Random pinning in a harmonic honeycomb bilayer: the zero-point energy

Atoms of mass 1 on the infinite honeycomb bilayer (one layer directly above the other) have one displacement x each. A site has 3 in-plane bonds and 1 interlayer bond. A bond costs ½K(x_i − x_j)², with K = 2 (in-plane) and 1 (interlayer), and each site has a tether 4x². Independently, with probability 1/2, each tether is removed.
Bound the quantum ground-state energy per atom, e, with ħ = 1.

Bounds and ranges, including those in percent, are rounded outwards (lower ends down, upper ends up). Gaps and other percentages come from the printed bounds.

Let ξ = 1 or 0 be the factor on a tether's stiffness, so that ξ_k = ⟨ξᵏ⟩ = 1/2 for every k ≥ 1. With D the force-constant matrix in mass-weighted coordinates, e = ½ tr √D per atom. This is 1.922000 to 1.922001 if every ξ = 1, and 1.266731 to 1.266762 if every ξ = 0. It is jointly concave in the ξ's and, as a trace norm, jointly convex in their square roots. By Jensen's inequality, the uniform crystal with ξ = 1/2 gives e ≤ 1.635, and that with ξ = 1/4 = ⟨√ξ⟩² gives e ≥ 1.466. Raising one ξ lowers D^(−1/2), and with it the slope of e in any other, so e is also concave in the probability. Two pure domains thus give e ≥ 1/2 × 1.922000 + 1/2 × 1.266731 ≥ 1.594.

At most μ₀ = 1 mode per atom can have ω > 0. The moments μ_k = tr Dᵏ per atom are sums over closed walks on the atoms. Staying has the weight (7 + 8ξ)/m, and stepping along a bond −K/m. Using one tether j times brings a factor ξ_j:
μ₁ = 7 + 8ξ₁ = 11
μ₂ = 62 + 112ξ₁ + 64ξ₂ = 150
μ₃ = 616 + 1488ξ₁ + 1344ξ₂ + 512ξ₃ = 2288
μ₄ = 6536 + 19712ξ₁ + 22144ξ₂ + 1664ξ₁² + 14336ξ₃ + 4096ξ₄ = 37096

Now 2e sums ω over the modes, and μ_k sums ω²ᵏ. By Hölder's inequality, e ≤ ½√(μ₀μ₁) ≤ 1.6584 and e ≥ ½√(μ₁³/μ₂) ≥ 1.4894. Polynomials that are nonnegative for ω ≥ 0 and have no odd power beyond ω, summed over the modes, do better:
(ω − 2)²(ω − 4)²(ω² + 12ω + 44) = ω⁶ − 48ω⁴ + 1200ω² − 3456ω + 2816 ≥ 0, so 6912e ≤ 2816μ₀ + 1200μ₁ − 48μ₂ + μ₃, or e ≤ 1.6065.
ω(ω − 3)²(ω − 4)²(61ω³ + 854ω² + 4309ω + 8232) = 61ω⁸ − 3194ω⁶ + 64621ω⁴ − 762480ω² + 1185408ω ≥ 0, so 2370816e ≥ 762480μ₁ − 64621μ₂ + 3194μ₃ − 61μ₄, or e ≥ 1.5771.

Such polynomials with n double roots need the moments up to μ_2n, and the best roots are Gauss nodes. The moments are exact, from an expansion in the fluctuations of ξ with the listed number of terms.
n | μ_2n/μ_(2n−1) | terms | e ≥ | e ≤ | gap/upper bound | seconds from n − 1 to n
2 | 16.2 | 23 | 1.5806 | 1.6044 | 1.5% | 0.003
3 | 17.2 | 76 | 1.5951 | 1.6007 | 0.35% | 0.003
4 | 17.8 | 236 | 1.59848 | 1.60005 | 0.098% | 0.005
5 | 18.2 | 713 | 1.59943 | 1.59992 | 0.031% | 0.008
6 | 18.5 | 2111 | 1.599733 | 1.599888 | 0.0097% | 0.02
8 | 19.0 | 17801 | 1.599859 | 1.599878 | 0.0012% | 0.1
9 | 19.1 | 50994 | 1.599870 | 1.599877 | 0.00044% | 0.5
In all, 1.599870 ≤ e ≤ 1.599877.

The random mixture lies 0.344% to 0.346% above two pure domains. At other probabilities, with n = 12:
probability | μ₁ | μ₂ | e ≥ | e ≤ | excess over domains
0.1 | 14.2 | 220.4 | 1.858184 | 1.858185 | 0.091% to 0.093%
0.25 | 13 | 194 | 1.761923 | 1.761924 | 0.212% to 0.213%
0.75 | 9 | 106 | 1.435325 | 1.435333 | 0.332% to 0.335%
0.9 | 7.8 | 79.6 | 1.334869 | 1.334932 | 0.193% to 0.201%